Delsarte–Yudin bounds for 147 particles on the sphere S⁴ with the Gaussian core exp(−3r²)

N = 147 classical particles lie on the unit sphere in ℝ⁵, and r is the chord between two. The energy E sums exp(−3r²) over all 10731 pairs, and E₀ is its minimum.

Bounds are rounded outwards (lower ones down, upper ones up). Gaps come from the printed bounds.

With t = x·y = 1 − r²/2, a pair has f(t) = exp(6t − 6). The zonal polynomials of S⁴ are P₁ = t, P₂ = (5t² − 1)/4, P₃ = (7t³ − 3t)/4, P₄ = (21t⁴ − 14t² + 1)/8, P₅ = (33t⁵ − 30t³ + 5t)/8, P₆ = (429t⁶ − 495t⁴ + 135t² − 5)/64, P₇ = (715t⁷ − 1001t⁵ + 385t³ − 35t)/64, … By the addition theorem, each structure factor S_k = 1 + (2/147) Σ_pairs P_k(t) is a sum of squares. For h = Σ c_k P_k,
E = 10804.5 c₀ − 73.5 h(1) + Σ_pairs (f − h) + 73.5 Σ_(k≥1) c_k S_k,
so E₀ ≥ 10804.5 c₀ − 73.5 h(1) if h ≤ f and c₁, c₂, … ≥ 0.

Where should h touch f? The uniform moments are ⟨t^j⟩ = 0, 1/5, 0, 3/35, 0, 1/21, 0, 1/33, 0, … If S₁ to S_m vanished, a particle's 146 partners would have Σ t^j = 147⟨t^j⟩ − 1 = −1, 142/5, −1, 58/5, −1, 6, −1, 38/11, −1, … up to j = m. Rule m, the Gauss or Radau quadrature for these sums, puts w partners at each root t of a polynomial. As f's derivatives are nonnegative, its Hermite interpolant there is an h ≤ f. Each has c_k ≥ 0, and proves E₀ ≥ 73.5 Σ w f. The last column is the rule's own 1 + Σ w P_(m+1)(t), which no real configuration can make negative. All entries are calculated from the unrounded t and w.
m | polynomial | t (w) | f(t) | lower bound | S_(m+1)
1 | 146t + 1 | −0.007 (146) | 0.002379 | 25 | −35
2 | (t + 1)(725t − 137) | −1 (24.05), 0.189 (121.95) | 6.144×10⁻⁶, 0.007703 | 69 | −39
3 | 705t² + 20t − 137 | −0.455 (71.79), 0.427 (74.21) | 0.0001614, 0.03210 | 175 | −16
4 | (t + 1)(959t² − 234t − 137) | −1 (7.07), −0.275 (83.16), 0.519 (55.77) | 6.144×10⁻⁶, 0.0004756, 0.05586 | 231.8 | −17
5 | 889t³ + 70t² − 361t − 10 | −0.664 (32.59), −0.028 (76.31), 0.613 (37.11) | 4.601×10⁻⁵, 0.002100, 0.09825 | 279.8 | −8.2
6 | (t + 1)(351t³ − 77t² − 117t + 11) | −1 (2.72), −0.527 (45.13), 0.091 (68.8), 0.655 (29.36) | 6.144×10⁻⁶, 0.0001052, 0.004275, 0.1263 | 294.48 | −7.8
7 | 291t⁴ + 60t³ − 174t² − 20t + 11 | −0.780 (15.3), −0.329 (51.44), 0.213 (56.25), 0.690 (23.01) | 2.299×10⁻⁵, 0.0003438, 0.008915, 0.1555 | 301.24 | −3.2
8 | (t + 1)(363t⁴ − 12t³ − 198t² + 4t + 11) | −1 (1.1), −0.689 (22.34), −0.240 (51.37), 0.261 (50.22), 0.701 (20.98) | 6.144×10⁻⁶, 3.968×10⁻⁵, 0.0005870, 0.01189, 0.1662 | 302.342 | −0.74
9 | 198t⁵ + 165t⁴ − 120t³ − 90t² + 10t + 5 | −0.931 (2.58), −0.653 (23.36), −0.220 (50.28), 0.269 (49.05), 0.702 (20.73) | 9.304×10⁻⁶, 4.927×10⁻⁵, 0.0006613, 0.01243, 0.1674 | 302.413 | 6.4
At m = 10, the rule has a root outside (−1, 1). Rule 9 has S₁₁ = 3.5, S₁₂ = −4.1, S₁₃ = 0.20, S₁₄ = 1.9, S₁₅ = 0.96.

For an explicit h of degree 6, round the nodes to −1, −0.5, −0.5, 0.1, 0.1, 0.7, 0.7 (doubled where h is tangent). Calculated unrounded and shown to 6 decimals, f's divided differences are
order 0: 0.000006, 0.000123, 0.000123, 0.004517, 0.004517, 0.165299, 0.165299
order 1: 0.000235, 0.00074, 0.007322, 0.027099, 0.267971, 0.991793
order 2: 0.001012, 0.010969, 0.032963, 0.401452, 1.206371
order 3: 0.009052, 0.036656, 0.307074, 1.341533
order 4: 0.025094, 0.225349, 0.862049
order 5: 0.117797, 0.530583
order 6: 0.242815
h = 0.000006 + 0.000235(t + 1) + 0.001012(t + 1)(t + 0.5) + 0.009052(t + 1)(t + 0.5)² + 0.025094(t + 1)(t + 0.5)²(t − 0.1) + 0.117797(t + 1)(t + 0.5)²(t − 0.1)² + 0.242815(t + 1)(t + 0.5)²(t − 0.1)²(t − 0.7)
= 0.002252 + 0.018768t + 0.035316t² + 0.016718t³ + 0.140002t⁴ + 0.384894t⁵ + 0.242815t⁶
= 0.032878 + 0.117574 P₁ + 0.191217 P₂ + 0.209498 P₃ + 0.160066 P₄ + 0.093308 P₅ + 0.036224 P₆.
Here f − h = (t + 1)(t + 0.5)²(t − 0.1)²(t − 0.7)² f⁽⁷⁾(ξ)/5040 ≥ 0, h(1) = 0.840765 and E₀ ≥ 293.4.

Rule 9 violates S₁₂ ≥ 0. Linear programs go further, with h ≤ f proved in interval arithmetic.
degree | k > 9 held at S_k ≈ 0 | nearest shells t (w) with w ≥ 0.01, uncertified | lower bound | next S_k ≤ −0.002 (k ≤ 28) | seconds
12 | 12 | −0.141 (34.4), 0.279 (46.62), 0.703 (20.49) | 302.451 | S₁₃ = −1.7 | 0.07
13 | 11, 12, 13 | −0.012 (21.73), 0.294 (42.32), 0.704 (20.25) | 302.478 | S₁₄ = −0.27 | 0.05
14 | 11, 12, 13, 14 | 0.005 (21.44), 0.297 (41.41), 0.705 (20.2) | 302.484 | S₁₅ = −0.041 | 0.08
15 | 11, 12, 13, 14, 15 | 0.007 (21.35), 0.298 (41.32), 0.705 (20.2) | 302.485 | S₂₁ = −0.019 | 0.1
28 | 11, 12, 13, 14, 15, 21 | 0.007 (21.34), 0.298 (41.31), 0.705 (20.2) | 302.485 | – | 0.1

The best of 217 numerical descents has, numerically, 147 inequivalent sites, with t from −0.991 to 0.801. Its verified energy gives 302.485 ≤ E₀ ≤ 303.009. Random positions average 372.61, so the correlation energy (the amount that the upper bound saves) is 69.60. Relative to the correlation energy, the gap is 399% at degree 1, 336% at 2, 184% at 3, 102% at 4, 33% at 5, 12% at 6, 2.5% at 7, 0.96% at 8, 0.86% at 9, 0.80% at 12, 0.76% at 13, 0.75% at 14, 0.75% at 15 and 0.75% at 28.

Of the remaining gap of 0.524, Σ (f − h) supplies 45.2% (all shares are uncertified, and from unrounded values). Here the trial's pairs are assigned to the relaxed optimum's nearest shell in t:
r | partners, relaxed | partners, trial | share of gap
0.769 | 20.2 | 21.42 | 38.5%
1.185 | 41.3 | 37.85 | 5.9%
1.409 | 21.3 | 26.95 | 0.4%
1.611 | 41.9 | 34.69 | 0.1%
1.791 | 0.85 | 12.48 | under 0.1%
1.837 | 11.3 | 3.63 | under 0.1%
1.863 | 8.15 | 7.35 | 0.1%
2.000 | 0.95 | 1.63 | 0.2%
The S_k supply 54.8%, with 16.1% from those that the next table leaves out. Forbidding P_k at degree 28 adds the last column to the relative gap. A 0 means zero within the solvers' tolerance.
k | c_k | relaxed S_k | trial S_k | share of gap | loss
1 | 0.120 | 0 | 2.2×10⁻⁷ | under 0.1% | 431%
2 | 0.199 | 0 | 7.0×10⁻⁶ | under 0.1% | 367%
7 | 0.0203 | 0 | 0.013 | 3.8% | 8.9%
8 | 0.00471 | 0 | 0.15 | 9.7% | 0.88%
9 | 0 | 0.27 | 2.6 | 0% | 0
10 | 0 | 6.9 | 2.6 | 0% | 0
11 | 0.000973 | 0 | 1.0 | 13.9% | 0.0090%
12 | 0.00140 | 0 | 0.58 | 11.3% | 0.097%

No slack term can exceed the gap, so a ground state has S₁ ≤ 0.524/(73.5c₁) ≤ 0.060, or |Σx| ≤ 3.0.